H₆⁵⁺ as a regular octahedron: a two-sided bound from Temple's inequality, with the next level bounded by Sturmians

An electron moves around these fixed nuclei, with positions (x, y, z) in bohr:
  1: charge 1 at (0.71, 0, 0)
  2: charge 1 at (0, 0.71, 0)
  3: charge 1 at (−0.71, 0, 0)
  4: charge 1 at (0, −0.71, 0)
  5: charge 1 at (0, 0, 0.71)
  6: charge 1 at (0, 0, −0.71)
E is the ground-state energy. In atomic units, without the constant repulsion between the nuclei, H = −∇²/2 + V, where V is the sum over the nuclei of −(charge)/(distance from the nucleus). Write Δ for ∇².
A variational calculation with many Gaussians gives E ≈ −5.708 (computed). It guides the search, but the proof does not rely on it. The task is to bound E from both sides, without a basis set. Proved bounds are rounded outwards at each step, and the window comes from the printed bounds.

Let E₁ be the next level among states that are even in x, y and z, as the lowest one is. On these states (H − E)(H − E₁) ≥ 0, as no level lies between. For a trial state with mean ⟨H⟩ < E₁ and variance σ² = ⟨H²⟩ − ⟨H⟩², that gives
  ⟨H⟩ − σ²/(E₁ − ⟨H⟩) ≤ E ≤ ⟨H⟩ (Temple's inequality).
E₁ may be replaced by a proved lower bound that is still above ⟨H⟩, but not by a variational estimate, which is too high. So first bound E₁ from below.

Let T = (k² − ∇²)/2. By the Birman–Schwinger principle, H has as many levels below −k²/2 as −kT⁻¹V has eigenvalues above k. For one nucleus of charge Z, that operator's eigenvalues are Z/n, and its eigenfunctions are the Sturmians of shell n, which are hydrogen-like orbitals that all have the exponent k. Keep the shells n ≤ N on each nucleus, and raise its other eigenvalues to Z/(N + 1). In the inner product ⟨f|T|g⟩, that gives
  −kT⁻¹V ≤ C + F,
where the number C is the sum of Z/(N + 1) over the nuclei, and F is the sum of Z(1/n − 1/(N + 1)) times the projection on each shell that is kept. F has finite rank, so its eigenvalues are those of a small matrix of the Sturmians' overlaps. These are polynomials times exponentials, such as (1 + kR) exp(−kR) for two 1s Sturmians a distance R apart. If C plus F's second largest eigenvalue on these states is at most k, then E₁ ≥ −k²/2. Here are the smallest such k, rounded up, as shells are added:
  N | size of the matrix | C | k | F's two largest eigenvalues | −k²/2, rounded down
  1 | 3 | 3.000 | 3.38 | 0.819, 0.376 | −5.8
  2 | 9 | 2.000 | 2.47 | 1.968, 0.469 | −3.1
  3 | 21 | 1.500 | 2.22 | 2.634, 0.711 | −2.5
At k = 2.22, the condition was verified in interval arithmetic, which proves E₁ ≥ −2.5.

Terms that are alike share a coefficient, and are written as sums:
  Σ is over all the nuclei
  Σ_K is over the pairs (1, 2), (1, 4), (1, 5), (1, 6), (2, 3), (2, 5), (2, 6), (3, 4), (3, 5), (3, 6), (4, 5) and (4, 6), 1.0 apart
  Σ_L is over the pairs (1, 3), (2, 4) and (5, 6), 1.4 apart
  Σ_T is over the triples (1, 2, 5), (1, 2, 6), (1, 4, 5), (1, 4, 6), (2, 3, 5), (2, 3, 6), (3, 4, 5) and (3, 4, 6)
  Σ_U is over the triples (1, 2, 3), (1, 4, 3), (1, 5, 3), (1, 6, 3), (2, 1, 4), (2, 3, 4), (2, 5, 4), (2, 6, 4), (5, 1, 6), (5, 2, 6), (5, 3, 6) and (5, 4, 6)
Inside a sum, a, b and d are the electron's distances from the first, second and third nucleus. So |∇a| = 1 and Δa = 2/a, and c = ∇a·∇b is the cosine of the angle between the directions to the two nuclei. Also r² = x² + y² + z².

Now take ψ = P, with P a combination of Slater-like functions, so that Hψ = VP − ΔP/2. The variance is the mean square of Hψ/ψ − ⟨H⟩, the deviation of the local energy. The tables of regions show where that is large, but do not steer the search. Each round scans a fixed list of functions, with exponents and constants sized from the variational calculation, skipping any that are nearly combinations of those in use. Of the candidates that do not raise ⟨H⟩ too far, it keeps the one that gives the least σ². The others shown are sampled afterwards, favouring a low σ² or ⟨H⟩ but leaving out near-ties with the one kept. These rounds are only computed, and the last state is then treated rigorously.

Using the computed E, draw an exponent at random near 0.9√(−2E), and round it. Start with equal orbitals on all the nuclei, P = Σ(exp(−2.9a)).
Then ⟨H⟩ ≈ −5.43 and σ² ≈ 9.4. Temple's correction is about 9.4/2.9 ≈ 3.2.

Round 1. The variance comes from these regions:
  region | probability | share of σ² | mean deviation there
  within 0.3 of a nucleus | 20% | 86% | 3
  in between | 76% | 14% | −0.9
  over 1 from every nucleus | 4% | under 0.5% | −0.18
Some of the candidates have these Laplacians:
  f = Σ_K((a − b) exp(−2.9a) + (b − a) exp(−2.9b)), Δf = Σ_K((2/a − 5.8(a − b)/a − 2/b + 5.8(c − 1) + 8.41(a − b)) exp(−2.9a) + (−2/a + 2/b − 5.8(b − a)/b + 5.8(c − 1) + 8.41(b − a)) exp(−2.9b)).
  f = Σ_L((a − b)² exp(−1.45a − 1.45b)), Δf = Σ_L((4(a − b)/a − 2.9(a − b)²/a − 4(a − b)/b − 2.9(a − b)²/b + 4(1 − c) + 4.205(1 + c)(a − b)²) exp(−1.45a − 1.45b)).
With the coefficients that minimize σ² for each of the 61 candidates, the results include:
  function | its coefficient | ⟨H⟩ | σ²
  Σ_K((a − b) exp(−2.9a) + (b − a) exp(−2.9b)) | 0.15 | −5.7014 | 0.145
  Σ_U(exp(−0.97a − 0.97b − 0.97d)) | 4.2 | −5.7042 | 0.0367
  Σ_T(exp(−0.97a − 0.97b − 0.97d)) | 9.2 | −5.7072 | 0.0101
  Σ_L((a − b)² exp(−1.45a − 1.45b)) | −2.8 | −5.6502 | 1.24
Keep Σ_T(exp(−0.97a − 0.97b − 0.97d)). Rounded, P = Σ(exp(−2.9a)) + 9 Σ_T(exp(−0.97a − 0.97b − 0.97d)).
Then ⟨H⟩ ≈ −5.7072 and σ² ≈ 0.010. Temple's correction is about 0.010/3.2 ≈ 0.0031.

Round 2. The variance comes from these regions:
  region | probability | share of σ² | mean deviation there
  within 0.3 of a nucleus | 15% | 39% | 0.01
  in between | 82% | 47% | −0.01
  over 1 from every nucleus | 3% | 14% | 0.19
Some of the candidates have these Laplacians:
  f = Σ_K((a² − b²) exp(−4a) + (b² − a²) exp(−4b)), Δf = Σ_K((−24a + 8b²/a + 16a² − 16b² + 16bc) exp(−4a) + (8a²/b − 24b − 16a² + 16ac + 16b²) exp(−4b)).
  f = Σ(exp(−10a)), Δf = Σ((100 − 20/a) exp(−10a)).
  f = exp(−4√(2 + r²)), Δf = (16r²/(2 + r²) + 4r²/((2 + r²)√(2 + r²)) − 12/√(2 + r²)) exp(−4√(2 + r²)).
With the coefficients that minimize σ² for each of the 58 candidates, the results include:
  function | its coefficient | ⟨H⟩ | σ²
  Σ_K((a² − b²) exp(−4a) + (b² − a²) exp(−4b)) | −2.0 | −5.70738 | 0.00685
  Σ(exp(−10a)) | −0.055 | −5.70727 | 0.00877
  Σ_K((a − b) exp(−2.9a) + (b − a) exp(−2.9b)) | −0.23 | −5.70719 | 0.00979
  exp(−4√(2 + r²)) | 410 | −5.70765 | 0.00372
Keep exp(−4√(2 + r²)). Rounded, P = Σ(exp(−2.9a)) + 4.5 Σ_T(exp(−0.97a − 0.97b − 0.97d)) + 400 exp(−4√(2 + r²)).
Then ⟨H⟩ ≈ −5.7077 and σ² ≈ 0.0038. Temple's correction is about 0.0038/3.2 ≈ 0.0012.
One more round finds a smaller σ², but it is below the search's preset floor on σ², so that state is not kept, and the search stops.

For the last state kept, integration with interval arithmetic on boxes, with separate bounds at the nuclei and far away, gives −5.70777 ≤ ⟨H⟩ ≤ −5.70756 and σ² ≤ 0.00378. Temple's correction is at most 0.00378/3.20 ≤ 0.00119, which proves −5.70896 ≤ E ≤ −5.70756, a window of 0.0014.